The second electron miniband of an InAs/InP superlattice with seven layers in 21 nm

At zero in-plane momentum, an electron's envelope u(z) has H = −(d/dz) p (d/dz) + V, with p = (38.1/m) meV nm² for a relative mass m. These model layers repeat without end:

layer | material | d (nm) | V (meV) | m
1 | InP | 2 | 600 | 0.08
2 | InAs | 3 | 0 | 0.023
3 | InP | 2.5 | 600 | 0.08
4 | InAs | 4 | 0 | 0.023
5 | InAs0.5P0.5 | 3 | 300 | 0.05
6 | InP | 3.5 | 600 | 0.08
7 | InAs | 3 | 0 | 0.023

Enclose miniband 2 for all Bloch vectors, in meV.

All bounds are rounded outwards (lower ones down, upper ones up). Widths, gaps and percentages come from the printed bounds.

A free (Neumann) cut lets u jump, so it can only lower the levels. A hard (Dirichlet) one forces u = 0, and can only raise them. Neither leaves any dependence on the Bloch vector. Cutting all seven interfaces leaves boxes with levels V + p(jπ/d)², from j = 0 if free and j = 1 if hard. Here p ≈ 476.3, 1657, 476.3, 1657, 762, 476.3, 1657 and pπ²/d² ≈ 1175, 1817, 752, 1022, 836, 384, 1817. Rounded outwards, the free levels start 0, 0, 0 and the hard ones 984, 1022, 1136.

Cutting through the middles of layers 1, 3 and 6 leaves three wells.

between layers | lowest free levels ≥ | lowest hard levels ≤
1 and 3 | 202.1, 943.4 | 304.8
3 and 6 | 156.6, 516.5 | 178.4, 594.8
6 and 1 | 211.1 | 289.1, 1474.1

Sorted, these put miniband 2 in [202.1, 289.1] and miniband 3 above 211.1, which doesn't separate them.

Each level is certified by a count. A layer's solution with end values u and w gives ⟨H − E⟩ = a(u² + w²) − 2buw, where q = √(|E − V|/p), a = pq cot qd and b = pq/sin qd (hyperbolic if E < V). Adding these forms gives an exact Schur complement, a cyclic matrix in which neighbouring interfaces couple by −b (the last by +b if u is antiperiodic). So the levels below E number Σ ⌊qd/π⌋, over layers with E > V, plus that matrix's negative pivots (Wittrick–Williams).

By Floquet theory the bottom of miniband 2 is the second antiperiodic level. At E = 219.2, with p and q unrounded in the later columns:

layer | E − V | q | qd | a | b
1 | −380.8 | 0.8942 | 1.788 | 450.36 | 146.53
2 | 219.2 | 0.3638 | 1.091 | 313.33 | 679.18
3 | −380.8 | 0.8942 | 2.235 | 435.71 | 92.14
4 | 219.2 | 0.3638 | 1.455 | 70.05 | 606.64
5 | −80.8 | 0.3256 | 0.977 | 330.09 | 217.69
6 | −380.8 | 0.8942 | 3.130 | 427.49 | 37.32
7 | 219.2 | 0.3638 | 1.091 | 313.33 | 679.18

From the interface before layer 1, the diagonal is 763.69, 763.69, 749.04, 505.76, 400.14, 757.58, 740.82 and the corner entry 679.18. These rounded entries have pivots 764, 736, 122, 436, −444, 864, 0.65, of the same signs as the exact ones, so the count is 0 + 1 = 1 and the bottom is above 219.2.

The top of miniband 2 is the second periodic level. At E = 220.4:

layer | E − V | q | qd | a | b
1 | −379.6 | 0.8928 | 1.786 | 449.796 | 146.737
2 | 220.4 | 0.3648 | 1.094 | 311.900 | 679.984
3 | −379.6 | 0.8928 | 2.232 | 435.096 | 92.324
4 | 220.4 | 0.3648 | 1.459 | 67.809 | 608.026
5 | −79.6 | 0.3232 | 0.970 | 329.019 | 218.171
6 | −379.6 | 0.8928 | 3.125 | 426.833 | 37.445
7 | 220.4 | 0.3648 | 1.094 | 311.900 | 679.984

From the interface before layer 1, the diagonal is 761.696, 761.696, 746.996, 502.905, 396.828, 755.852, 738.733 and the corner entry −679.984. These rounded entries have pivots 762, 733, 117, 430, −463, 859, −0.63, of the same signs as the exact ones, so the count is 0 + 2 = 2 and the top is below 220.4.

Bisecting on the same count gives the levels for each choice of cut:

cut at | bottom ≥ | top ≤ | excess over the last row's width | time
every interface | 0 | 1022 | 9.5×10⁴% | –
every barrier | 202.1 | 289.1 | 7956% | 0.7 s
middle of layer 1 only | 217.6 | 278.1 | 5502% | 0.2 s on average
middle of layer 2 only | 207.7 | 245.9 | 3437% | –
middle of layer 3 only | 208.6 | 225.3 | 1446% | –
middle of layer 4 only | 180.7 | 278.5 | 8956% | –
middle of layer 5 only | 218.97 | 223.87 | 354% | –
middle of layer 6 only | 216.01 | 223.36 | 581% | –
middle of layer 7 only | 210.2 | 249.6 | 3548% | –
no cut | 219.26 | 220.34 | – | 0.2 s

The free cut in layer 3 loses about 11 at the bottom. Adding γu² just after it and subtracting γu² just before it changes nothing in the uncut crystal, but makes the bound 216.69 at γ = −340, 219.26 at γ = −670 and 190.88 at γ = −1300 meV nm. These γ are chosen from the uncut crystal's edge state, as about half, once and twice its p(du/dz)/u ≈ −673 there.

With no cut, the bottom is also at most 219.27 and the top at least 220.33, so the width lies in [1.06, 1.08]. Miniband 1 ends in [165.18, 165.19], so the gap below lies in [54.07, 54.09]. Miniband 3 starts in [279.45, 279.46], so the gap above lies in [59.11, 59.13].